Bazley's bounds for two particles on a sphere around a magnetic monopole, with Lorentzian repulsion

Two charged particles on a sphere that is pierced evenly by three flux quanta have H = ½(π₁² + π₂²) + V, with V = 8/(0.25 + r²) along the chord r, for unit radius. The π are kinetic momenta, every Landau level is kept, and there is no Zeeman term. E is the lowest level with total angular momentum 0, whose states are spatially antisymmetric.

Bounds are rounded outwards (lower ones down, upper ones up). Gaps come from the printed numbers.

Write the state as f(r) times the free state in the lowest Landau level. On f, H = 3/2 + K + V, and means ⟨…⟩ have the weight r⁷ on [0, 2]. Here Krᵏ = ¼k(k + 8) rᵏ − k(k + 6) rᵏ⁻², so Kr² = −16 + 5r² and Kr⁴ = −40r² + 12r⁴. ⟨Krᵏ⟩ = 0 gives ⟨r²⟩ = 16/5, ⟨r⁴⟩ = 32/3, ⟨r⁶⟩ = 256/7, ⟨r⁸⟩ = 128 and ⟨r¹⁰⟩ = 4096/9.

K has eigenfunctions f₀ = 1, f₁ = 1 − (5/16)r² and f₂ = 1 − (3/4)r² + (21/160)r⁴, at 0, 5 and 12, and ⟨f₁²⟩ = ⟨1 − (5/8)r² + (25/256)r⁴⟩ = 1 − 2 + 25/24 = 1/24 and ⟨f₂²⟩ = ⟨1 − (3/2)r² + (33/40)r⁴ − (63/320)r⁶ + (441/25600)r⁸⟩ = 1 − 24/5 + 44/5 − 36/5 + 441/200 = 1/200. If P projects on the first n, Schwarz's inequality gives Bazley's V ≥ P(PV⁻¹P)⁻¹P. K plus this smaller operator is an n × n matrix with all other levels untouched, so its levels are lower bounds. V⁻¹ = (0.25 + r²)/8 needs
⟨f₀|0.25 + r²|f₀⟩ = ⟨1/4 + r²⟩ = 1/4 + 16/5 = 69/20
⟨f₀|0.25 + r²|f₁⟩ = ⟨1/4 + (59/64)r² − (5/16)r⁴⟩ = 1/4 + 59/20 − 10/3 = −2/15
⟨f₁|0.25 + r²|f₁⟩ = ⟨1/4 + (27/32)r² − (615/1024)r⁴ + (25/256)r⁶⟩ = 1/4 + 27/10 − 205/32 + 25/7 = 129/1120
⟨f₀|0.25 + r²|f₂⟩ = ⟨1/4 + (13/16)r² − (459/640)r⁴ + (21/160)r⁶⟩ = 1/4 + 13/5 − 153/20 + 24/5 = 0
⟨f₁|0.25 + r²|f₂⟩ = ⟨1/4 + (47/64)r² − (1243/1280)r⁴ + (3639/10240)r⁶ − (21/512)r⁸⟩ = 1/4 + 47/20 − 1243/120 + 3639/280 − 21/4 = −1/84
⟨f₂|0.25 + r²|f₂⟩ = ⟨1/4 + (5/8)r² − (207/160)r⁴ + (993/1280)r⁶ − (19719/102400)r⁸ + (441/25600)r¹⁰⟩ = 71/5600.
Normalized, V⁻¹ ≈ [[0.4313, −0.08165, 0], [−0.08165, 0.3455, −0.1031], [0, −0.1031, 0.3170]], which is inverted before rounding.
n = 1 gives the level 8/(69/20) ≈ 2.319 < 5, so E − 3/2 ≥ 2.318.
For n = 2, inverting and adding K gives [[2.4274, 0.5736], [0.5736, 8.0296]], with lowest eigenvalue 5.2285 − √(2.8011² + 0.5736²) ≈ 2.369 < 12, so E − 3/2 ≥ 2.369.
For n = 3, inverting and adding K gives [[2.4397, 0.6385, 0.2077], [0.6385, 8.3722, 1.0969], [0.2077, 1.0969, 15.5117]], with lowest eigenvalue 2.371 < 21, so E − 3/2 ≥ 2.371.

Rayleigh–Ritz in the same functions gives upper bounds. Here are the bounds on E − 3/2, with gaps relative to V's shift of this level, about 2.37.
n | lower | upper | gap
1 | 2.318 | 2.443 | 5.3%
2 | 2.3693 | 2.3723 | 0.13%
4 | 2.371328 | 2.371366 | 0.0016%
8 | 2.371359109 | 2.371359199 | 3.8×10⁻⁶%
16 | 2.37135919127 | 2.37135919129 | 8.4×10⁻¹⁰%
Altogether 3.87135919127 ≤ E ≤ 3.87135919129.